From DQG towards DQG+T1+T2, one inequality at a time: triplet phenylcarbene (C₇H₆), (6e, 6o)

The model geometry, chosen for the triplet, is planar Cs, with these bond lengths in Å: C1–C2 1.35; C2–C3 1.43; C2–C7 1.44; C3–C4 1.37; C4–C5 1.39; C5–C6 1.39; C6–C7 1.37; C1–H1 1.07; C3–H2 1.08; C4–H3 1.08; C5–H4 1.08; C6–H5 1.08; C7–H6 1.08. Angles: C7–C2–C3 117°, C1–C2–C3 122°, C4–C3–C2 121°, C6–C7–C2 121°, H2–C3–C2 118°, H6–C7–C2 118°, H1–C1–C2 136°, H3–C4–C3 120°, H5–C6–C7 119°, H4–C5–C4 120°. Dihedral: H1–C1–C2–C3 180°. H is the Coulomb Hamiltonian of 6 electrons in the 6 natural orbitals of a ³A″ CASSCF/6-31G solution, with 21 inner orbitals (19 a′, 2 a″) kept full. This finite model is defined by its integrals in double precision, and its lower bounds say nothing about the continuum.

Orbitals (Cs labels; main atomic weights):
1 (a′): σ(C1–C2); C2 2p 38%, C1 2p 30%, C1 2s 18%
2 (a″): π(C–C); C2 2p 47%, C1 2p 19%, C5 2p 12%
3 (a′): on C1; C1 2p 80%, C1 2s 14%
4 (a″): nonbonding π; C1 2p 62%, C5 2p 13%
5 (a″): π*(C–C); C2 2p 47%, C1 2p 19%, C5 2p 12%
6 (a′): σ*(C1–C2); C2 2p 27%, C1 2p 25%, C1 2s 24%

The determinant Φ with occupations |221100⟩ and unpaired spins up lies at −268.3700 hartree. E is H's lowest triplet eigenvalue, in millihartree (mEh) from there, and −E will be called the correlation energy. Starting from the DQG lower bound, how much does each short violated inequality of type T1 or T2 buy?

Energy bounds are rounded outwards (lower ones down, upper ones up). The gaps and percentages that follow come from the printed numbers.

⟨H⟩ is linear in the one- and two-electron density matrices (the moments), so its minimum under conditions that every state obeys is a lower bound, here certified in interval arithmetic. The minimizing moments are called the optimum. With annihilators a, occupations n = a†a and their total N, ⟨B†B⟩ ≥ 0 for any linear combination B of monomials aa (D), a†a† (Q) or a†a (G). For aaa (T1) or a†aa (T2), the three-electron terms cancel in ⟨B†B + BB†⟩ ≥ 0. With S_z = S = 1, the sum rules are ⟨X(N↑ − 4)⟩ = ⟨X(N↓ − 2)⟩ = ⟨XS₊⟩ = 0 for X = 1 or a†a.

Full CI (99 ³A″ functions) gives a state Ψ with the leading weights |221100⟩ 0.942, |211110⟩ 0.034, |201120⟩ 0.012, |111111⟩ 0.0040, |021102⟩ 0.0035, |121101⟩ 0.0020 and occupations 1.984, 1.937, 1.000, 1.000, 0.063, 0.016. Ψ proves E ≤ −50.5261 and is numerically exact, so a lower bound's gap to that is its own slack. DQG gives E ≥ −52.68, a gap of 4.3% of the correlation energy, and DQG+T1+T2 gives E ≥ −50.5756 (0.098%, in 4.9 s). Each step below finds a few monomials that expose a violation in the last optimum, imposes the condition on all their combinations (a small block of its matrix), and minimizes again. Progress is given as a share of the way from DQG to DQG+T1+T2. Moments are uncertified, and those of the DQG optimum include the occupations 1.982, 1.933, 1.000, 1.000, 0.067, 0.018.

Step 1. The optimum violates T1 on orbitals 1 [σ(C1–C2)], 3 [on C1] and 6 [σ*(C1–C2)]. Take B₁ = a₆↓a₆↑a₃↑ and B₂ = a₆↑a₃↓a₁↑ (braces are anticommutators).
rounded mean of | Ψ | DQG
{B₁†, B₁} = n₃↑n₆↑n₆↓ + (1−n₃↑)(1−n₆↑)(1−n₆↓) = 1 − n₃↑ − n₆↑ − n₆↓ + n₃↑n₆↑ + n₃↑n₆↓ + n₆↑n₆↓ | 0.0051 | 0.0057
{B₂†, B₂} = n₁↑n₃↓n₆↑ + (1−n₁↑)(1−n₃↓)(1−n₆↑) | 0.0008 | 0.0005
{B₁†, B₂} = −[n₆↑ + (1−n₆↑)]a†₃↑a†₆↓a₃↓a₁↑ = −a†₃↑a†₆↓a₃↓a₁↑ | −0.0018 | −0.0024
In the last column the cross term's size exceeds the Cauchy–Schwarz limit √(0.0057×0.0005) = 0.0017. For B = B₁ + 2B₂, ⟨B†B + BB†⟩ = 0.0057 + 4×0.0005 − 4×0.0024 = −0.0019, against 0.0011 in Ψ. Then E ≥ −52.65, up by 0.03, and 1.4% of the way.

Step 2. The optimum violates T1 on orbitals 1 [σ(C1–C2)], 3 [on C1] and 6 [σ*(C1–C2)]. Take B₁ = a₃↓a₃↑a₁↑ and B₂ = a₆↑a₁↓a₁↑.
rounded mean of | Ψ | after step 1
{B₁†, B₁} = n₁↑n₃↑n₃↓ + (1−n₁↑)(1−n₃↑)(1−n₃↓) = 1 − n₁↑ − n₃↑ − n₃↓ + n₁↑n₃↑ + n₁↑n₃↓ + n₃↑n₃↓ | 0.00034 | 0.00048
{B₂†, B₂} = n₁↑n₁↓n₆↑ + (1−n₁↑)(1−n₁↓)(1−n₆↑) | 0.00052 | −0.00010
{B₁†, B₂} = [n₁↑ + (1−n₁↑)]a†₃↑a†₃↓a₆↑a₁↓ = a†₃↑a†₃↓a₆↑a₁↓ | −0.00028 | −0.00049
The last column's −0.00010 for B₂ is already impossible, and the cross term makes it worse. For B = B₁ + B₂, ⟨B†B + BB†⟩ = 0.00048 − 0.00010 − 2×0.00049 = −0.00060, against 0.00030 in Ψ. Then E ≥ −52.63, up by 0.02, and 2.4% of the way.

Step 3. The optimum violates T2 on orbitals 1 [σ(C1–C2)], 4 [nonbonding π] and 6 [σ*(C1–C2)]. Take B₁ = a†₄↑a₁↓a₁↑ and B₂ = a†₄↓a₆↓a₁↓.
rounded mean of | Ψ | after step 2
{B₁†, B₁} = n₁↑n₁↓(1−n₄↑) + (1−n₁↑)(1−n₁↓)n₄↑ = n₄↑ + n₁↑n₁↓ − n₁↑n₄↑ − n₁↓n₄↑ | 0.02246 | 0.02372
{B₂†, B₂} = n₁↓(1−n₄↓)n₆↓ + (1−n₁↓)n₄↓(1−n₆↓) | 0.00120 | 0.00064
{B₁†, B₂} = −[n₁↓ + (1−n₁↓)]a†₁↑a†₄↓a₆↓a₄↑ = −a†₁↑a†₄↓a₆↓a₄↑ | −0.00396 | −0.00473
In the last column the cross term's size exceeds the Cauchy–Schwarz limit √(0.02372×0.00064) = 0.00390. For B = B₁ + 4B₂, ⟨B†B + BB†⟩ = 0.02372 + 16×0.00064 − 8×0.00473 = −0.00388, against 0.00998 in Ψ. Then E ≥ −52.62, up by 0.01, and 2.9% of the way.

Step 4. The optimum violates T1 on orbitals 1 [σ(C1–C2)], 2 [π(C–C)], 4 [nonbonding π], 5 [π*(C–C)] and 6 [σ*(C1–C2)]. Take B₁ = a₆↑a₅↓a₅↑, B₂ = a₅↑a₄↓a₁↑, B₃ = a₅↓a₅↑a₁↑ and B₄ = a₆↑a₅↑a₂↓.
rounded mean of | Ψ | after step 3
{B₁†, B₁} = n₅↑n₅↓n₆↑ + (1−n₅↑)(1−n₅↓)(1−n₆↑) = 1 − n₅↑ − n₅↓ − n₆↑ + n₅↑n₅↓ + n₅↑n₆↑ + n₅↓n₆↑ | 0.9428 | 0.9425
{B₂†, B₂} = n₁↑n₄↓n₅↑ + (1−n₁↑)(1−n₄↓)(1−n₅↑) | 0.0241 | 0.0249
{B₃†, B₃} = n₁↑n₅↑n₅↓ + (1−n₁↑)(1−n₅↑)(1−n₅↓) | 0.0162 | 0.0170
{B₄†, B₄} = n₂↓n₅↑n₆↑ + (1−n₂↓)(1−n₅↑)(1−n₆↑) | 0.0087 | 0.0076
{B₁†, B₂} = [n₅↑ + (1−n₅↑)]a†₅↓a†₆↑a₄↓a₁↑ = a†₅↓a†₆↑a₄↓a₁↑ | 0.0007 | 0.0009
{B₁†, B₃} = [n₅↑n₅↓ − (1−n₅↑)(1−n₅↓)]a†₆↑a₁↑ = −(1 − n₅↑ − n₅↓)a†₆↑a₁↑ | 0.0222 | 0.0246
{B₁†, B₄} = −[n₅↑n₆↑ − (1−n₅↑)(1−n₆↑)]a†₅↓a₂↓ = (1 − n₅↑ − n₆↑)a†₅↓a₂↓ | 0.0813 | 0.0817
{B₂†, B₃} = −[n₁↑n₅↑ − (1−n₁↑)(1−n₅↑)]a†₄↓a₅↓ = (1 − n₁↑ − n₅↑)a†₄↓a₅↓ | −0.0029 | −0.0030
{B₂†, B₄} = −[n₅↑ + (1−n₅↑)]a†₁↑a†₄↓a₆↑a₂↓ = −a†₁↑a†₄↓a₆↑a₂↓ | −0.0032 | −0.0041
{B₃†, B₄} = [n₅↑ + (1−n₅↑)]a†₁↑a†₅↓a₆↑a₂↓ = a†₁↑a†₅↓a₆↑a₂↓ | −0.0012 | −0.0011
For B = B₁ − 2B₂ − 2B₃ − 9B₄, the last column gives ⟨B†B + BB†⟩ = 0.9425 + 4×0.0249 + 4×0.0170 + 81×0.0076 − 4×0.0009 − 4×0.0246 − 18×0.0817 − 8×0.0030 − 36×0.0041 − 36×0.0011 = −0.0581, against 0.0721 in Ψ. Then E ≥ −52.61, up by 0.01, and 3.3% of the way.

Step 5. The optimum violates T1 on orbitals 1 [σ(C1–C2)], 2 [π(C–C)], 5 [π*(C–C)] and 6 [σ*(C1–C2)]. Take B₁ = a₆↓a₆↑a₂↓, B₂ = a₆↓a₅↓a₁↑ and B₃ = a₆↓a₅↑a₁↓.
rounded mean of | Ψ | after step 4
{B₁†, B₁} = n₂↓n₆↑n₆↓ + (1−n₂↓)(1−n₆↑)(1−n₆↓) = 1 − n₂↓ − n₆↑ − n₆↓ + n₂↓n₆↑ + n₂↓n₆↓ + n₆↑n₆↓ | 0.04212 | 0.04311
{B₂†, B₂} = n₁↑n₅↓n₆↓ + (1−n₁↑)(1−n₅↓)(1−n₆↓) | 0.00215 | 0.00255
{B₃†, B₃} = n₁↓n₅↑n₆↓ + (1−n₁↓)(1−n₅↑)(1−n₆↓) | 0.00181 | 0.00083
{B₁†, B₂} = [n₆↓ + (1−n₆↓)]a†₂↓a†₆↑a₅↓a₁↑ = a†₂↓a†₆↑a₅↓a₁↑ | −0.00124 | −0.00116
{B₁†, B₃} = [n₆↓ + (1−n₆↓)]a†₂↓a†₆↑a₅↑a₁↓ = a†₂↓a†₆↑a₅↑a₁↓ | −0.00664 | −0.00642
{B₂†, B₃} = [n₆↓ + (1−n₆↓)]a†₁↑a†₅↓a₅↑a₁↓ = a†₁↑a†₅↓a₅↑a₁↓ | 0.00080 | 0.00128
For B = B₁ − 2B₂ + 5B₃, the last column gives ⟨B†B + BB†⟩ = 0.04311 + 4×0.00255 + 25×0.00083 + 4×0.00116 − 10×0.00642 − 20×0.00128 = −0.01110, against 0.01853 in Ψ. Then E ≥ −52.60, up by 0.01, and 3.8% of the way.

Step 6. The optimum violates T1 on orbitals 1 [σ(C1–C2)], 2 [π(C–C)], 5 [π*(C–C)] and 6 [σ*(C1–C2)]. Take B₁ = a₂↓a₂↑a₁↓, B₂ = a₅↑a₂↓a₁↓ and B₃ = a₆↓a₁↓a₁↑.
rounded mean of | Ψ | after step 5
{B₁†, B₁} = n₁↓n₂↑n₂↓ + (1−n₁↓)(1−n₂↑)(1−n₂↓) = 1 − n₁↓ − n₂↑ − n₂↓ + n₁↓n₂↑ + n₁↓n₂↓ + n₂↑n₂↓ | 0.9429 | 0.9426
{B₂†, B₂} = n₁↓n₂↓n₅↑ + (1−n₁↓)(1−n₂↓)(1−n₅↑) | 0.0087 | 0.0080
{B₃†, B₃} = n₁↑n₁↓n₆↓ + (1−n₁↑)(1−n₁↓)(1−n₆↓) | 0.0004 | 0.0001
{B₁†, B₂} = −[n₁↓n₂↓ − (1−n₁↓)(1−n₂↓)]a†₂↑a₅↑ = (1 − n₁↓ − n₂↓)a†₂↑a₅↑ | 0.0812 | 0.0814
{B₁†, B₃} = −[n₁↓ + (1−n₁↓)]a†₂↑a†₂↓a₆↓a₁↑ = −a†₂↑a†₂↓a₆↓a₁↑ | 0.0002 | 0.0005
{B₂†, B₃} = −[n₁↓ + (1−n₁↓)]a†₂↓a†₅↑a₆↓a₁↑ = −a†₂↓a†₅↑a₆↓a₁↑ | −0.0005 | −0.0011
For B = B₁ − 9B₂ − 13B₃, the last column gives ⟨B†B + BB†⟩ = 0.9426 + 81×0.0080 + 169×0.0001 − 18×0.0814 − 26×0.0005 − 234×0.0011 = −0.1281, against 0.1314 in Ψ. Then E ≥ −52.57, up by 0.03, and 5.2% of the way.

Step 7. The optimum violates T1 on orbitals 1 [σ(C1–C2)], 3 [on C1] and 6 [σ*(C1–C2)]. Take B₁ = a₃↓a₁↓a₁↑ and B₂ = a₆↓a₃↑a₁↓.
rounded mean of | Ψ | after step 6
{B₁†, B₁} = n₁↑n₁↓n₃↓ + (1−n₁↑)(1−n₁↓)(1−n₃↓) = 1 − n₁↑ − n₁↓ − n₃↓ + n₁↑n₁↓ + n₁↑n₃↓ + n₁↓n₃↓ | 0.00499 | 0.00557
{B₂†, B₂} = n₁↓n₃↑n₆↓ + (1−n₁↓)(1−n₃↑)(1−n₆↓) | 0.00091 | 0.00073
{B₁†, B₂} = −[n₁↓ + (1−n₁↓)]a†₁↑a†₃↓a₆↓a₃↑ = −a†₁↑a†₃↓a₆↓a₃↑ | −0.00181 | −0.00227
In the last column the cross term's size exceeds the Cauchy–Schwarz limit √(0.00557×0.00073) = 0.00202. For B = B₁ + 2B₂, ⟨B†B + BB†⟩ = 0.00557 + 4×0.00073 − 4×0.00227 = −0.00059, against 0.00139 in Ψ. Then E ≥ −52.56, up by 0.01, and 5.7% of the way.

Step 8. The optimum violates T1 on orbitals 1 [σ(C1–C2)], 2 [π(C–C)], 4 [nonbonding π], 5 [π*(C–C)] and 6 [σ*(C1–C2)]. Take B₁ = a₅↓a₁↓a₁↑, B₂ = a₆↓a₂↓a₁↑ and B₃ = a₆↓a₄↑a₁↓.
rounded mean of | Ψ | after step 7
{B₁†, B₁} = n₁↑n₁↓n₅↓ + (1−n₁↑)(1−n₁↓)(1−n₅↓) = 1 − n₁↑ − n₁↓ − n₅↓ + n₁↑n₁↓ + n₁↑n₅↓ + n₁↓n₅↓ | 0.02262 | 0.02358
{B₂†, B₂} = n₁↑n₂↓n₆↓ + (1−n₁↑)(1−n₂↓)(1−n₆↓) | 0.00451 | 0.00404
{B₃†, B₃} = n₁↓n₄↑n₆↓ + (1−n₁↓)(1−n₄↑)(1−n₆↓) | 0.00118 | 0.00098
{B₁†, B₂} = [n₁↑ + (1−n₁↑)]a†₁↓a†₅↓a₆↓a₂↓ = a†₁↓a†₅↓a₆↓a₂↓ | −0.00802 | −0.00860
{B₁†, B₃} = −[n₁↓ + (1−n₁↓)]a†₁↑a†₅↓a₆↓a₄↑ = −a†₁↑a†₅↓a₆↓a₄↑ | 0.00029 | 0.00077
{B₂†, B₃} = [n₆↓ + (1−n₆↓)]a†₁↑a†₂↓a₄↑a₁↓ = a†₁↑a†₂↓a₄↑a₁↓ | −0.00127 | −0.00151
For B = B₁ + 3B₂ + 3B₃, the last column gives ⟨B†B + BB†⟩ = 0.02358 + 9×0.00404 + 9×0.00098 − 6×0.00860 + 6×0.00077 − 18×0.00151 = −0.00540, against 0.00459 in Ψ. Then E ≥ −52.56, with no visible gain.

Some later steps, taken in the same way:
step | type | the block's lowest eigenvalue | E ≥ | of the way | gap over −E
10 | T1 | −0.00024 | −52.55 | 6.2% | 4.0%
15 | T1 | −0.00011 | −52.54 | 6.7% | 4.0%
20 | T1 | −0.00038 | −52.51 | 8.1% | 3.9%
30 | T1 | −0.00011 | −52.43 | 12% | 3.8%
40 | T1 | −0.00010 | −52.40 | 13% | 3.7%

At step 10, withdrawing the block of step 1, 2, 3, 4, 5, 6, 7 or 8 would cost 0.02, 0.03, under 0.01, 0.03, 0.04, 0.04, 0.01 or 0.01 mEh. After step 40, the whole matrices still have an eigenvalue of −0.0014 in T1 and −0.0024 in T2.